Two electrons in Li₂⁴⁺, with neighbouring nuclei 0.8 bohr apart

Nuclei of charges 3 and 3 are fixed 0.8 bohr apart. In atomic units and in the continuum, an electron has h = −∇²/2 − Σ Zₖ/rₖ. Bound the lowest level E of H = h₁ + h₂ + 1/r₁₂.

Final and intermediate bounds are rounded outwards (lower ones down, upper ones up). Gaps come from the printed bounds.

1. The united atom. Sharing the kinetic energy and the repulsion as 1/2, 1/2 makes H an average of ions of charge 6. Their bare ground state has ⟨r₁₂⟩ = 35/96, so Bazley's projection gives E ≥ −36 + min(96/35, 27/2) = −1164/35 ≥ −33.26.

2. The two lowest levels e₁ and e₂ of h. With K = (κ² − ∇²)/2, each 1/rₖ is K/κ on e^(−κrₖ) and at most K/(2κ) on its K-orthogonal complement (Coulomb Sturmians). In K's inner product their normalized overlap is S = (1 + κd)e^(−κd) at distance d. So h's nth level is at least −κ²/2 if Σ Zₖ + λₙ ≤ 2κ, where λₙ is the nth largest eigenvalue of SₖₗZₗ.
At κ = 4.67, S is at most 0.1130 (d = 0.8), and λ₁ is at most the largest row sum:
nuclei 1 and 2: 3 + 3·0.1130 = 3.339
As 6 + 3.339 ≤ 2·4.67, e₁ ≥ −4.67²/2 ≥ −10.91.
At κ = 4.29, S, rounded up by less than 0.001, is 0.144, and by interlacing λ₂ is at most the largest absolute row sum after subtracting 0.143 from every S:
nuclei 1 and 2: 3·0.857 + 3·0.001 = 2.574
As 6 + 2.574 ≤ 2·4.29, e₂ ≥ −9.21. Without repulsion, E ≥ −2·10.91 = −21.82.

3. Projecting on the unknown orbital. With Δ = e₂ − e₁, the dipole sum rule limits each coordinate's variance in h's ground state to 1/(2Δ), so ⟨r₁₂⟩ ≤ √(3/Δ) for two electrons in it. Bazley's bound 2e₁ + min(√(Δ/3), Δ) rises with both levels, so their lower bounds may stand in.
E ≥ −2·10.91 + min(√(1.7/3), 1.7) ≥ −21.07.

4. A trial state. Put both electrons in (1 + s)e^(−s) at the centre of charge, with s = 3.7r. Its kinetic energy is (3/14)·3.7², its self-repulsion is (5373/12544)·3.7, and its potential is 3.7·v(s), with v = 1/s − (1/s + 19/14 + 5s/7 + s²/7)e^(−2s).
Charge 6 at distance 0.4: s = 1.48 and v ≥ 0.49934.
So E ≤ (3/7)·3.7² − 7.4·(6·0.49934) + (5373/12544)·3.7 ≤ −14.71.

Result: −21.07 ≤ E ≤ −14.71. Relative to the trial state's total binding, 14.71, the gaps are 126% (united atom), 48.3% (no repulsion) and 43.2% (sum rule). A Gaussian basis gives e₁ ≈ −9.12 and e₂ ≈ −6.20 (uncertified), with which step 3 would give −17.25.

Second case. Nuclei of charges 3 and 3 are fixed 1.1 bohr apart.

1. The united atom. As in the last case.

2. The two lowest levels e₁ and e₂ of h.
At κ = 4.56, S is at most 0.0399 (d = 1.1), and λ₁ is at most the largest row sum:
nuclei 1 and 2: 3 + 3·0.0399 ≤ 3.120
As 6 + 3.120 ≤ 2·4.56, e₁ ≥ −4.56²/2 ≥ −10.40.
At κ = 4.44, S, rounded up by less than 0.001, is 0.045, and by interlacing λ₂ is at most the largest absolute row sum after subtracting 0.044 from every S:
nuclei 1 and 2: 3·0.956 + 3·0.001 = 2.871
As 6 + 2.871 ≤ 2·4.44, e₂ ≥ −9.86. Without repulsion, E ≥ −2·10.40 = −20.8.

3. Projecting on the unknown orbital.
E ≥ −2·10.40 + min(√(0.54/3), 0.54) ≥ −20.38.

4. A trial state. Put both electrons in e^(−s) at nucleus 1, with s = 2.7r. Its kinetic energy is (1/2)·2.7², its self-repulsion is (5/8)·2.7, and its potential is 2.7·v(s), with v = 1/s − (1/s + 1)e^(−2s).
Charge 3 at the centre: v = 1.
Charge 3 at distance 1.1: s = 2.97 and v ≥ 0.33318.
So E ≤ 2.7² − 5.4·(3 + 3·0.33318) + (5/8)·2.7 ≤ −12.62.

Result: −20.38 ≤ E ≤ −12.62. Relative to the trial state's total binding, 12.62, the gaps are 164% (united atom), 64.8% (no repulsion) and 61.5% (sum rule). A Gaussian basis gives e₁ ≈ −7.83 and e₂ ≈ −6.32 (uncertified), with which step 3 would give −14.95.